Young-diagram inequalities for the SU(3) J₁–J₄ chain

For each n ∈ ℤ, the site aₙ has three states (colours), P swaps two sites, and

H = Σₙ [P(aₙ, aₙ₊₁) + P(aₙ, aₙ₊₄)].

Bound the ground-state energy per site, e, in exact rationals.

Bounds and percentage ranges are rounded outwards (lower ends down, upper ends up), but values after ≈ are rounded to the nearest. The gap and percentages come from the printed bounds.

Averaged over n, let x = ⟨P(aₙ, aₙ₊₁)⟩ and y = ⟨P(aₙ, aₙ₊₄)⟩, so that e = x + y. A block here is two groups of sites, with one coupling inside each and one between them. The sum P(A) of all swaps in a group equals Σ(column − row) over the boxes of its Young diagram, which has at most three rows and is written by row lengths. The swaps across are P(A; B) = P(A ∪ B) − P(A) − P(B), and α⊗β → γ gives the diagrams of A, B and A ∪ B. A block's lowest level is a linear inequality on the means, and a linear program combines these.

Single bonds give x ≥ −1 and y ≥ −1, so e ≥ −1 − 1 = −2. Such blocks of three gain nothing in x and y alone.

Blocks of four sites:
- P(a₁, a₆; a₂, a₅) is least for [11]⊗[2] → [211], at −2 + 1 − 1 = −2, tied with [2]⊗[11] → [211] and [2]⊗[2] → [22], so x + y ≥ −1 (the last optimum had −2).
Then e = (x + y) ≥ −1. An optimal point is x = −1, y = 0. Such blocks of five or six gain nothing in x and y alone.

All two-group blocks of up to six among nine consecutive sites, with 8 unknowns, stay at −1.

From above, take products of antisymmetrized blocks. A swap is −1 inside one, and between blocks its mean is the chance of equal colours. Periods of 1, 2, 3 and 4 sites were searched.
- Single sites, repeated every three sites: give colour 1 to a₁, colour 2 to a₂ and colour 3 to a₃. Then x = 0 and y = 0, so e ≤ 0.
- Pairs, repeated every three sites: antisymmetrize a₂a₃ in colours {1, 2}; give colour 3 to a₁. Then x = (2×0 − 1)/3 = −1/3 and y = (2×0 + 1/2)/3 = 1/6, so e ≤ −1/6 ≈ −0.1667.
- Up to three sites, repeated every three sites: antisymmetrize a₁a₂a₃ in a singlet. Then x = (−2×1 + 1/3)/3 = −5/9 and y = 1/3, so e ≤ −2/9 ≈ −0.2222.

Numerically, weighted clusters of 9 sites certify e ≥ −0.924 (0.9 s), and a matrix-product state of bond dimension 32 certifies e ≤ −0.647 (2 s). The gap between the rational bounds −1 and −2/9 is 0.778, about 59% of the best upper bound's depth below the infinite-temperature energy of 2/3. By the numerical bounds, the rational lower bound's own error is 9 to 46% of that gap.

The matrix-product state has x = −0.528 and y = −0.119 (uncertified).

With coupling J on the y bonds, e = x + Jy. The inequalities above give:

J | optimal x, y | e ≥
0 to 1 | −1, 0 | −1
1 to 4 | 0, −1 | −J